Ground-state energy in 24 dimensions of matter with the Riesz repulsion 1/r²⁶

Identical classical particles lie in 24 dimensions at mean density 1, with the pair energy v(r) = 1/r²⁶. Bound e₀, the infimum of the energy per particle e over all periodic configurations, with any cell and any number of particles in it.

Bounds are rounded outwards (lower ones down, upper ones up). Gaps come from the printed bounds.

The potential is a mixture of Gaussians, v = ∫ exp(−τr²) dμ with dμ = τ¹² dτ/Γ(13). Each is positive and has a positive transform, so it contributes at least the larger of 0 and [(π/τ)¹² − 1]/2. So split v at τ = π into the narrow part s = Γ(13, πr²)/(Γ(13) r²⁶) and the wide part w, with ŵ(k) = ∫₀^π (π/τ)¹² exp(−π²k²/τ) dμ. Poisson summation gives
e = b + ½ Σ n s(r) + ½ Σ m ŵ(k),
where n is the mean number of partners at distance r, m ≥ 0 is the Bragg intensity at |k| > 0 (1 for each reciprocal vector of a lattice), and transforms use exp(−2πik·x). Both sums are nonnegative, as in Onsager's argument, so e₀ ≥ b = [ŵ(0) − w(0)]/2 ≈ (0.006061936 − 0.000466303)/2, which rounds down to 0.00279781.

Crystals, with both sums taken over all shells and their tails bounded:
crystal | first two r (n) | ½ Σ n s | first two k (m) | ½ Σ m ŵ | e, at most
Leech | 2 (196560), 2.449 (1.68×10⁷) | 0.0007916 | 2 (196560), 2.449 (1.68×10⁷) | 0.0001603 | 0.0037498
D₂₄⁺ | 1.414 (1104), 2 (170064) | 0.06723197 | 1.414 (1104), 2 (170064) | 0.00091477 | 0.0709446
D₂₄ | 1.374 (1104), 1.943 (170064) | 0.1432881 | 1.029 (48), 1.456 (1104) | 0.0018147 | 0.1479007
D₂₄* | 1.029 (48), 1.456 (1104) | 11.35938108 | 1.374 (1104), 1.943 (170064) | 0.00144326 | 11.3636222
ℤ²⁴ | 1 (48), 1.414 (1104) | 24.0709922 | 1 (48), 1.414 (1104) | 0.0025971 | 24.0763872

The sums can't both be small. For any radial Schwartz function g, Σ n g(r) − Σ m ĝ(k) = ĝ(0) − g(0), so g ≤ s and ĝ ≥ −ŵ give Cohn and Kumar's bound e₀ ≥ b + [ĝ(0) − g(0)]/2. One shell, the same in r and k, satisfies this identity for every cubic in x = πr² times e⁻ˣ if x² − 21x + 91 = 0 and n = m = eˣ/((1/6)x − 1). The larger root is x = 14.89, so r = 2.1769 and n = 1972000. A cubic can thus gain at most (1972000/2)(4.558×10⁻¹⁰ + 1.237×10⁻¹⁰), which rounds up to 0.000572. With x = πr² and y = πk², the transform takes x, x², x³ times e⁻ˣ to 12 − y, 156 − 26y + y², 2184 − 546y + 42y² − y³ times e⁻ʸ. So
g = (0.000118 + (1.13×10⁻⁵)x + (3.21×10⁻⁵)x² − (1.84×10⁻⁶)x³) e⁻ˣ has
ĝ = (0.00124264 + 0.00015874y − (4.518×10⁻⁵)y² + (1.84×10⁻⁶)y³) e⁻ʸ.
Interval arithmetic proves both inequalities for this pair, which gains 0.00056232: e₀ ≥ 0.00336.

Optimized polynomials, verified in the same way. Gaps are relative to the upper bound. The shells (uncertified) are the first with a weight over 0.001 in the relaxed optimum, the cheapest n, m ≥ 0 that obey Poisson's formula to that degree. No configuration need have them.
degree | r (n) | k (m) | lower bound | gap | seconds
3 | 2.177 (1.97×10⁶) | 2.177 (1.97×10⁶) | 0.003369 | 10% | 0.07
7 | 2.073 (5.25×10⁵), 2.66 (1.70×10⁸) | 2.073 (5.25×10⁵), 2.66 (1.70×10⁸) | 0.003583 | 4.4% | 0.1
11 | 2.032 (3.07×10⁵), 2.543 (4.85×10⁷) | 2.033 (3.07×10⁵), 2.543 (4.85×10⁷) | 0.0036745 | 2.0% | 0.1
19 | 2.007 (216714), 2.471 (2.15×10⁷) | 2.007 (216714), 2.471 (2.15×10⁷) | 0.0037324 | 0.46% | 0.2
Degree 31 gave no better verified bound. So 0.0037324 ≤ e₀ ≤ 0.0037498. Cohn, Kumar, Miller, Radchenko and Viazovska proved the Leech lattice optimal for every Gaussian, so it is the true ground state here.

On the Leech crystal, the slack n (s − g)/2 or m (ŵ + ĝ)/2 of the last g is shared as 2.6% at r = 2, 5.0% at r = 2.449, 10.2% at r = 2.828, 1.3% at k = 2, 3.9% at k = 2.449, 8.8% at k = 2.828 and 68.2% farther out.

With the g of degree 19, Σ n (s − g) is at most twice the gap of 1.74×10⁻⁵ in any configuration at least as good as the best crystal here. For r ≤ 1.6, s − g ≥ 3.5×10⁻⁶, so a particle averages at most 10 partners there, where an ideal gas has 153. For r ≤ 1.8, s − g ≥ 6.2×10⁻⁸, so a particle averages at most 562 partners there, where an ideal gas has 2600.